Ground-state bootstrap of a Fermi–Pasta–Ulam–Tsingou chain with fixed ends

On the whole of ℝ³, with ħ = 1, H = ½(p_x² + p_y² + p_z²) + V and
  V = [x⁴ + (y − x)⁴ + (z − y)⁴ + z⁴] − 0.25x².
Bound the ground energy E₀ on both sides.

Bounds, including derived ones, are rounded outwards (lower ones down, upper ones up). Widths and growth factors come from the printed numbers, and keep two significant digits.

Expanded, V = 2x⁴ − 4x³y + 6x²y² − 4xy³ + 2y⁴ − 4y³z + 6y²z² − 4yz³ + 2z⁴ − 0.25x². The ground state is invariant under (x, y, z) → (−x, −y, −z). The partial derivatives of V are
  V_x = 8x³ − 12x²y + 12xy² − 4y³ − 0.5x
  V_y = −4x³ + 12x²y − 12xy² + 8y³ − 12y²z + 12yz² − 4z³
  V_z = −4y³ + 12y²z − 12yz² + 8z³
Stationarity, ⟨[H, O]⟩ = 0, gives
  O = xp_x: ⟨p_x²⟩ = 8⟨x⁴⟩ − 12⟨x³y⟩ + 12⟨x²y²⟩ − 4⟨xy³⟩ − 0.5⟨x²⟩
  O = yp_y: ⟨p_y²⟩ = −4⟨x³y⟩ + 12⟨x²y²⟩ − 12⟨xy³⟩ + 8⟨y⁴⟩ − 12⟨y³z⟩ + 12⟨y²z²⟩ − 4⟨yz³⟩
  O = zp_z: ⟨p_z²⟩ = −4⟨y³z⟩ + 12⟨y²z²⟩ − 12⟨yz³⟩ + 8⟨z⁴⟩
  O = xp_y − yp_x: −4⟨x⁴⟩ + 4⟨x³y⟩ − 4⟨xy³⟩ − 12⟨xy²z⟩ + 12⟨xyz²⟩ − 4⟨xz³⟩ + 4⟨y⁴⟩ + 0.5⟨xy⟩ = 0
  O = xp_z − zp_x: −8⟨x³z⟩ + 12⟨x²yz⟩ − 4⟨xy³⟩ − 12⟨xyz²⟩ + 8⟨xz³⟩ + 4⟨y³z⟩ + 0.5⟨xz⟩ = 0
So E₀ = ⟨ε⟩, with ε = 6x⁴ − 12x³y + 18x²y² − 12xy³ + 6y⁴ − 12y³z + 18y²z² − 12yz³ + 6z⁴ − 0.5x².

Every state has ⟨O†O⟩ ≥ 0, and the ground state also has ⟨O†[H, O]⟩ ≥ 0, as O cannot lower its energy. For O = ∂_x + W, with a polynomial W, these are ⟨P⟩ ≥ 0 and ⟨N⟩ ≥ 0, where
  P = xV_x + W² − W_x, N = ½V_xx − 2WV_x + 0.5|∇W|², and likewise in the other variables.

From below:
  O = ∂_x + 1.6x − 0.6y − 0.1z: P₁ = 8x⁴ − 12x³y + 12x²y² − 4xy³ + 2.06x² − 1.92xy − 0.32xz + 0.36y² + 0.12yz + 0.01z² − 1.6
  O = ∂_y − 0.6x + 1.8y − 0.6z: P₂ = −4x³y + 12x²y² − 12xy³ + 8y⁴ − 12y³z + 12y²z² − 4yz³ + 0.36x² − 2.16xy + 0.72xz + 3.24y² − 2.16yz + 0.36z² − 1.8
  O = ∂_z − 0.1x − 0.6y + 1.7z: P₃ = −4y³z + 12y²z² − 12yz³ + 8z⁴ + 0.01x² + 0.12xy − 0.34xz + 0.36y² − 2.04yz + 2.89z² − 1.7
  ε − 0.5P₁ − 0.5P₂ − 0.5P₃ = 2x⁴ − 4x³y + 6x²y² − 4xy³ + 2y⁴ − 4y³z + 6y²z² − 4yz³ + 2z⁴ − 1.715x² + 1.98xy − 0.03xz − 1.98y² + 2.04yz − 1.63z² + 2.55
This equals 1.78 + vᵀGv, where the positive pivots of G's Gaussian elimination show that it is a sum of squares:
  v = (z², yz, y², xz, xy, x², 1), G = [2, −2, 1.01, 0, −0.084, −0.058, −0.815; −2, 3.98, −2, 0.084, 0.13, −0.166, 1.02; 1.01, −2, 2, −0.13, −2, 1.08, −0.99; 0, 0.084, −0.13, 0.116, 0.166, 0, −0.015; −0.084, 0.13, −2, 0.166, 3.84, −2, 0.99; −0.058, −0.166, 1.08, 0, −2, 2, −0.8575; −0.815, 1.02, −0.99, −0.015, 0.99, −0.8575, 0.77], pivots ≈ 2.0, 2.0, 0.99, 0.10, 0.073, 0.85, 0.032
Hence E₀ ≥ 1.78.

From above:
  O = ∂_x + 3.8x − 0.2y − 0.2z: N₄ = −60.8x⁴ + 94.4x³y + 3.2x³z − 96x²y² − 4.8x²yz + 35.2xy³ + 4.8xy²z − 1.6y⁴ − 1.6y³z + 15.8x² − 12.2xy − 0.2xz + 6y² + 7.01
  O = ∂_y − 0.2x + 3.8y − 0.2z: N₅ = −1.6x⁴ + 35.2x³y − 1.6x³z − 96x²y² + 4.8x²yz + 94.4xy³ − 9.6xy²z + 4.8xyz² − 1.6xz³ − 60.8y⁴ + 94.4y³z − 96y²z² + 35.2yz³ − 1.6z⁴ + 6x² − 12xy + 12y² − 12yz + 6z² + 7.26
  O = ∂_z − 0.2x − 0.2y + 3.8z: N₆ = −1.6xy³ + 4.8xy²z − 4.8xyz² + 3.2xz³ − 1.6y⁴ + 35.2y³z − 96y²z² + 94.4yz³ − 60.8z⁴ + 6y² − 12yz + 12z² + 7.26
  −ε − 0.13N₄ − 0.14N₅ − 0.13N₆ = 2.128x⁴ − 5.2x³y − 0.192x³z + 7.92x²y² − 0.048x²yz − 5.584xy³ + 0.096xy²z − 0.048xyz² − 0.192xz³ + 2.928y⁴ − 5.584y³z + 7.92y²z² − 5.2yz³ + 2.128z⁴ − 2.394x² + 3.266xy + 0.026xz − 3.24y² + 3.24yz − 2.4z² − 2.8715
This equals −4.4 + vᵀGv:
  v = (z², yz, y², xz, xy, x², 1), G = [2.128, −2.6, 1.32, −0.096, −0.05, −0.089, −1.2; −2.6, 5.28, −2.792, 0.026, 0.07, −0.04, 1.62; 1.32, −2.792, 2.928, −0.022, −2.792, 1.31, −1.62; −0.096, 0.026, −0.022, 0.178, 0.016, −0.096, 0.013; −0.05, 0.07, −2.792, 0.016, 5.3, −2.6, 1.633; −0.089, −0.04, 1.31, −0.096, −2.6, 2.128, −1.197; −1.2, 1.62, −1.62, 0.013, 1.633, −1.197, 1.5285], pivots ≈ 2.1, 2.1, 1.4, 0.17, 0.053, 0.39, 0.060
Hence E₀ ≤ 4.4.

Give weight 1 to x, y and z and weight 2 to each momentum. Both conditions, for all O up to a total weight, and stationarity, for products of two such O, form a semidefinite program in the moments. Its least and greatest ⟨H⟩ bound E₀, and its duals are checked exactly. The width between the bounds is relative to the zero-point energy, E₀ − min V ≈ 2.69.

constraints | free moments | lower | upper | width | seconds
⟨V⟩ with position moments only | 21 | −0.0151 | none | — | 0.02
weight 2, without ⟨O†[H, O]⟩ ≥ 0 | 18 | 1.84 | none | — | 0.03
weight 2 (13 operators) | 18 | 1.84 | 3.95 | 0.78 | 0.06
weight 3 (32 operators) | 52 | 2.6633 | 2.751 | 0.033 | 0.3
weight 4 (71 operators) | 109 | 2.670045 | 2.6713 | 4.7×10⁻⁴ | 3
weight 5 (140 operators) | 225 | 2.67009494 | 2.6700980 | 1.1×10⁻⁶ | 30

Trial states give E₀ ≤ 2.97 (Hartree product) and E₀ ≤ 2.67009528 (24 oscillator states a variable). The bootstrap's upper bound passes the first at weight 3.

With constraints left out at weight 4, each bound's distance from the opposite end of the best interval, [2.67009494, 2.67009528], grows by the factor in brackets:

restriction | lower | upper
no O above weight 2 mixes variables | 2.42 (×5000) | 3.13 (×380)
no O above weight 2 mixes three variables | 2.670012 (×1.7) | 2.6717 (×1.3)
⟨O†O⟩ only without momenta | 2.23 (×8800) | 2.86 (×160)
⟨O†[H, O]⟩ ≥ 0 only to weight 3, stationarity kept | 2.6633 (×140) | 2.751 (×67)
no O of weight 4 acts on z | 2.6677 (×48) | 2.704 (×28)

The same constraints bound other means. The further columns are uncertified.

mean of | certified at weight 4 | a loose optimum at weight 2, without ⟨O†[H, O]⟩ ≥ 0 | Hartree product state
x² | [0.25424, 0.25489] | 0.38 | 0.20
y² | [0.26234, 0.26307] | 0.38 | 0.17
z² | [0.24239, 0.24291] | 0.35 | 0.20
xy | [0.09383, 0.09442] | 0.15 | 0 within 10⁻⁴
yz | [0.08873, 0.08925] | 0.14 | 0 within 10⁻⁴
xz | [0.04350, 0.04395] | 0.074 | 0 within 10⁻⁴
x⁴ | [0.17783, 0.17824] | 0.14 | 0.12
p_x² | [1.16040, 1.16128] | 0.79 | 1.24

The covariance of x and y is in [0.09383, 0.09442], so they are correlated. O = 0.87x + y + 0.74z − 0.05x³ − 0.06x²y has zero mean, ⟨O[H, O]⟩ ≤ 1.0981 and ⟨O²⟩ ≥ 0.8966, so E₁ − E₀ ≤ 1.225 (diagonalization gives 1.220). The harmonic approximation min V + ½Σω, with min V ≈ −0.015 and ω ≈ 0.38, 0.68, 1.07, gives 1.05, which is provably too low.